Three strictly correlated electrons in a dot of 12 squares

In the continuous plane, the density ρ is constant on unit squares, listed with their lowest corners: A (3,0) 0.1, B (5,0) 0.1, C (0,1) 0.5, D (1,1) 0.4, E (2,1) 0.2, F (3,1) 0.2, G (4,1) 0.1, H (2,2) 0.4, J (3,2) 0.2, K (4,2) 0.2, L (3,3) 0.4, M (4,3) 0.2. Pairs at distance d repel with w = 1/√(d² + 1). V is the least mean repulsion of any plan, a joint distribution of the 3 positions with density ρ.

Bounds on V are rounded outwards (lower ones down, upper ones up), and the constant κ is rounded up. Gaps come from the printed numbers.

With ∫rρ = (8.3, 6.3) and ∫r²ρ = 45.00, the mean d² of a pair is at most (45.00 − 108.58/3) ≈ 8.81, which would need a fixed centre of mass. As w is falling and convex in d², V ≥ 0.957.

A plan on cell centres becomes a continuous one, with the same distances, when all particles slide together across their cells. This one gives V ≤ 1.128:
probability | cells | d² | repulsion, rounded
0.1 | AHM | 5, 10, 5 | 0.4082 + 0.3015 + 0.4082 = 1.1179
0.1 | BDJ | 17, 8, 5 | 0.2357 + 0.3333 + 0.4082 = 0.9772
0.1 | CEJ | 4, 10, 2 | 0.4472 + 0.3015 + 0.5774 = 1.3261
0.1 | CEL | 4, 13, 5 | 0.4472 + 0.2673 + 0.4082 = 1.1227
0.2 | CHK | 5, 17, 4 | 0.4082 + 0.2357 + 0.4472 = 1.0911
0.1 | CHM | 5, 20, 5 | 0.4082 + 0.2182 + 0.4082 = 1.0346
0.2 | DFL | 4, 8, 4 | 0.4472 + 0.3333 + 0.4472 = 1.2277
0.1 | DGL | 9, 8, 5 | 0.3162 + 0.3333 + 0.4082 = 1.0577

For a lower bound, take any plan and round each coordinate up or down at random, independently and without bias, to a mesh of spacing h. That adds a variance of h²/6 on average, so if w″ ≤ κ the repulsion rises by at most κh²/6 for each pair and axis, or κh² in all. Here w″ peaks at d² = 1.5, and κ = 0.203 suffices. Whatever the plan, each cell's weight goes equally to its corners, giving node occupations m. So for any potential u on the nodes, the rounded plan costs at least the mesh bound, Σmu + min(repulsion − Σu), minimized over all their configurations. For h = 1, with an optimal u rounded:
y = 0, x = 3, 4, 5, 6: m = 0.025, 0.025, 0.025, 0.025; u = 0.224, 0.164, 0.083, 0
y = 1, x = 0, 1, 2, 3, 4, 5, 6: m = 0.125, 0.225, 0.15, 0.125, 0.1, 0.05, 0.025; u = 0.141, 0.282, 0.423, 0.424, 0.318, 0.177, 0.045
y = 2, x = 0, 1, 2, 3, 4, 5: m = 0.125, 0.225, 0.25, 0.25, 0.175, 0.075; u = 0.176, 0.35, 0.55, 0.573, 0.453, 0.245
y = 3, x = 2, 3, 4, 5: m = 0.1, 0.25, 0.25, 0.1; u = 0.436, 0.503, 0.397, 0.221
y = 4, x = 3, 4, 5: m = 0.1, 0.15, 0.05; u = 0.295, 0.243, 0.128
Rounded down, Σmu is 1.0932 and the minimum is −0.0538, with particles at (2, 1), (5, 2) and (2, 3).

Finer meshes, with upper bounds from sliding plans across cells of side h (the best of which stands for V in gap/V), give
h | nodes | mesh bound | κh², rounded up | V ≥ | V ≤ | gap/V | time
1 | 24 | 1.039 | 0.203 | 0.836 | 1.128 | 27% | 0.03 s
1/2 | 71 | 1.064 | 0.051 | 1.013 | 1.088 | 7.0% | 0.07 s
1/3 | 142 | 1.069 | 0.023 | 1.046 | 1.080 | 3.2% | 0.3 s
1/4 | 237 | 1.0712 | 0.0127 | 1.0585 | 1.0771 | 1.7% | 1 s
1/6 | 499 | 1.0727 | 0.0057 | 1.0670 | 1.0752 | 0.76% | 12 s

Averages over the finest plan (uncertified):
one electron in | the others' centre | nearest neighbour
A, around (3.5, 0.5) | (2.8, 2.7) | 2.4
B, around (5.5, 0.5) | (2.5, 2.2) | 3.2
C, around (0.5, 1.5) | (3.4, 2.4) | 2.4
D, around (1.5, 1.5) | (3.8, 2.4) | 2.2
E, around (2.5, 1.5) | (2.6, 2.4) | 2.0
F, around (3.5, 1.5) | (2.3, 2.7) | 2.2
G, around (4.5, 1.5) | (2.1, 2.2) | 2.3
H, around (2.5, 2.5) | (2.8, 1.9) | 2.0
J, around (3.5, 2.5) | (2.5, 1.7) | 2.0
K, around (4.5, 2.5) | (1.7, 1.9) | 2.1
L, around (3.5, 3.5) | (2.4, 1.5) | 2.2
M, around (4.5, 3.5) | (2.0, 1.7) | 2.2